11 repelling beads joined by 10 springs into a star with arms of 1, 1, 2, 2 and 4 springs

Classical beads a to k move in three dimensions. Each of the springs ab, bc, cd, ce, cf, ch, fg, hi, ij, jk has the energy r²/2, and each of the 55 pairs of beads adds 1/r³, r being their distance. Springs can cross. Enclose the lowest energy E₀.

Bounds are rounded outwards (lower ones down, upper ones up), the best c down, and energies in other dimensions up. Unless stated otherwise, gaps come from the printed bounds, and shares of the gap are rounded so that they add up.

For any w > 0, 1/r³ ≥ m(w) − wr²/2 with m = (5/2)(w/3)^(3/5), and equality at w = 3/r⁵. Giving each pair a weight w leaves Σ m(w) plus a quadratic form in the positions, with the matrix Ω = L − L(w), where L is the springs' graph Laplacian and L(w) that of the weights. So Ω ⪰ 0 proves E₀ ≥ Σ m(w).

Equal weights. The degrees are 1, 2, 5, 1, 1, 2, 1, 2, 2, 2, 1, and det(λ − L) = λ(λ − 1)²(λ² − 3λ + 1)(λ⁶ − 15λ⁵ + 82λ⁴ − 205λ³ + 234λ² − 101λ + 11). Its lowest nonzero root, 0.1611, must cover the eigenvalue 11w of L(w), so w = 0.01464 (rounded down) and E₀ ≥ 5.64.

Paths. There are 10, 15, 14, 8, 6, 2 pairs at graph distances D = 1, 2, 3, 4, 5, 6. Try w = c/D⁵. By Cauchy–Schwarz a pair's r² is at most D times the sum of r² along a shortest path, so it loads each spring there by c/D⁴, shared equally among such paths. The loads, divided by c, are
ch: 1 + 5/16 + 7/81 + 7/256 + 6/625 + 2/1296 = 1.4374
bc cf: 1 + 5/16 + 6/81 + 3/256 + 2/625 + 1/1296 = 1.4023
cd ce: 1 + 4/16 + 3/81 + 1/256 + 1/625 = 1.2925
hi: 1 + 2/16 + 6/81 + 7/256 + 6/625 + 2/1296 = 1.2376
ij: 1 + 2/16 + 2/81 + 5/256 + 6/625 + 2/1296 = 1.1804
ab fg: 1 + 1/16 + 4/81 + 2/256 + 1/625 + 1/1296 = 1.1221
jk: 1 + 1/16 + 1/81 + 1/256 + 4/625 + 2/1296 = 1.0867
Loads up to 1 keep Ω ⪰ 0, so c ≈ 0.6957. The unrounded c gives m ≈ 1.0402, 0.1300, 0.0385, 0.0163, 0.0083, 0.0048 and E₀ ≥ 13.08. Testing Ω directly allows c = 0.7916, for 14.13.

Free weights. E is convex in the Gram matrix of the beads, so its minimum in 10 dimensions is easy to find, and its unrounded distances give the best w, here rounded down.
pairs | D | r | w | m | r in 3D
ab fg | 1 | 1.281 | 0.869 | 1.1887 | 1.28
bc cf | 1 | 1.396 | 0.565 | 0.9181 | 1.41
cd ce | 1 | 1.361 | 0.642 | 0.9913 | 1.37
ch | 1 | 1.407 | 0.544 | 0.8975 | 1.42
hi | 1 | 1.311 | 0.775 | 1.1098 | 1.31
ij | 1 | 1.291 | 0.837 | 1.1623 | 1.29
jk | 1 | 1.267 | 0.92 | 1.2301 | 1.27
ac cg | 2 | 2.677 | 0.0218 | 0.1302 | 2.69
bd be df ef | 2 | 2.160 | 0.0638 | 0.2481 | 1.96
bf | 2 | 2.232 | 0.0541 | 0.2247 | 2.42
bh fh | 2 | 2.268 | 0.05 | 0.2143 | 2.45
ci | 2 | 2.717 | 0.0202 | 0.1244 | 2.73
de | 2 | 2.112 | 0.0713 | 0.2652 | 2.74
dh eh | 2 | 2.178 | 0.0611 | 0.2417 | 1.98
hj | 2 | 2.601 | 0.0251 | 0.1417 | 2.60
ik | 2 | 2.557 | 0.0274 | 0.1494 | 2.56
ad ae dg eg | 3 | 3.255 | 0.00821 | 0.0725 | 3.01
af bg | 3 | 3.349 | 0.00711 | 0.0665 | 3.57
ah gh | 3 | 3.403 | 0.00657 | 0.0634 | 3.63
bi fi | 3 | 3.427 | 0.00634 | 0.0621 | 3.65
cj | 3 | 4.007 | 0.0029 | 0.0388 | 4.02
di ei | 3 | 3.305 | 0.0076 | 0.0692 | 3.06
hk | 3 | 3.868 | 0.00346 | 0.0432 | 3.87
ag | 4 | 4.290 | 0.00206 | 0.0316 | 4.60
ai gi | 4 | 4.402 | 0.00181 | 0.0293 | 4.72
bj fj | 4 | 4.649 | 0.00138 | 0.0249 | 4.89
ck | 4 | 5.273 | 0.000735 | 0.0170 | 5.28
dj ej | 4 | 4.510 | 0.0016 | 0.0272 | 4.25
aj gj | 5 | 5.518 | 0.000586 | 0.0149 | 5.88
bk fk | 5 | 5.878 | 0.000427 | 0.0123 | 6.13
dk ek | 5 | 5.729 | 0.000486 | 0.0133 | 5.47
ak gk | 6 | 6.675 | 0.000226 | 0.0084 | 7.06
Ω has the diagonal 0.074, 0.319, 1.975, 0.072, 0.072, 0.319, 0.074, 0.417, 0.309, 0.208, 0.046, and exact elimination finds only the positive pivots 0.07, 0.09, 0.189, 0.001, 0.0009, 0.159, 0.0005, 0.07, 0.05, 0.005. So E₀ ≥ 14.86. Weights of 14 digits (0.01 s) give 14.87, and with the best of 150 descents in 3D,
14.87 ≤ E₀ ≤ 15.00.

Relative to the upper bound, the gap is 62% with equal weights, 13% with paths, 5.8% with the best c and 0.87% with free weights. The relaxed optimum spans 4 dimensions (numerically), with Σx² = 46.7, 11.7, 4.66, 2.23 along its principal axes. The trial has Σx² = 50.7, 13.5, 3.76. Of the gap, from unrounded values, 0.1% is the quadratic form Ω, and the tangents lose 99.9%, led by the rows of de (42.1%), bd (23.4%) and dh (11.4%). The best energies found in 1D (29.81) and in 2D (15.45) obey the same bound.